Sums of squares for the three-spin Ising chain in a transverse field

Each site n ∈ ℤ has a spin ½, with Pauli matrices Xₙ, Yₙ, Zₙ, and

H = Σₙ [−XₙXₙ₊₁Xₙ₊₂ − 0.75 Zₙ].

Bound the ground-state energy per site, e, by writing H as a constant plus squares.

Bounds are rounded outwards (lower ones down, upper ones up), but values after ≈ are rounded to the nearest. Gaps come from the printed numbers.

Term by term, e ≥ −1.75. Anticommuting terms do better: (−X₁X₂X₃ − 0.75Z₁)² = 1.5625, so e ≥ −1.25.

A square A†A has a nonnegative mean, and a Pauli string's lies in [−1, 1]. Write ≃ for equality once summed over translates.
A = 9 − 3Z₂ − 3Z₃ + Y₁Y₂X₃ − 8X₂X₃X₄ − Y₂Y₃X₄ has A†A = 165 − 54Z₂ − 54Z₃ + 2Z₂Z₃ + 18Y₁Y₂X₃ − 144X₂X₃X₄ − 18Y₂Y₃X₄ ≃ 165 − 108Z₁ + 2Z₁Z₂ − 144X₁X₂X₃.
The summand of H is then ≃ (1/144) A†A − 55/48 − (1/72) Z₁Z₂, so e ≥ −55/48 − 1/72 = −167/144 ≈ −1.1597.

Matrix-product states of bond dimension χ give e ≤ −1.1006 (χ = 2) and −1.1009 (χ = 4 to 32). The best product state found has −1.09534, which puts the correlation energy at about 0.00556. Gaps to −1.1009 below are fractions of that.

A semidefinite program finds the best squares built from all strings, of limited length, in a window of sites, with leftover terms of H bounded by their size:

most factors | most sites spanned | window | strings | e ≥ | gap | time
1 | 1 | 4 | 13 | −1.75 | 117× | 0.01 s
1 | 1 | 12 | 37 | −1.75 | 117× | 0.01 s
2 | 2 | 4 | 40 | −1.145 | 793% | 0.02 s
2 | 2 | 10 | 112 | −1.120 | 344% | 0.05 s
2 | 3 | 6 | 100 | −1.120 | 344% | 0.04 s
3 | 3 | 4 | 112 | −1.134 | 595% | 0.03 s
3 | 3 | 6 | 208 | −1.120 | 344% | 0.1 s
2 | 3 | 10 | 184 | −1.1101 | 165% | 0.1 s
3 | 3 | 8 | 304 | −1.1084 | 135% | 0.6 s
3 | 3 | 12 | 496 | −1.1061 | 94% | 5 s
3 | 4 | 6 | 397 | −1.120 | 344% | 0.6 s
4 | 4 | 6 | 640 | −1.120 | 344% | 3 s

So −1.1061 ≤ e ≤ −1.1009. The lower bound comes from the row (3, 3, 12), by a separate certificate that is not printed. The row (2, 3, 10) falls from −1.1101 to −1.114 when the squares may not use Xₙ anywhere, −1.114 without Yₙ, −1.112 without XₙXₙ₊₁, −1.1106 without XₙZₙ₊₁, −1.1106 without ZₙXₙ₊₁, −1.1106 without XₙXₙ₊₂, −1.1106 without XₙYₙ₊₁ and −1.1106 without YₙXₙ₊₁. Other strings, which it uses no more than these, were not tested.

uncertified mean | best row's optimum | trial state
XₙXₙ₊₁Xₙ₊₂ | 0.860 | 0.881
Zₙ | 0.329 | 0.294
ZₙZₙ₊₁ | 0.224 | 0.158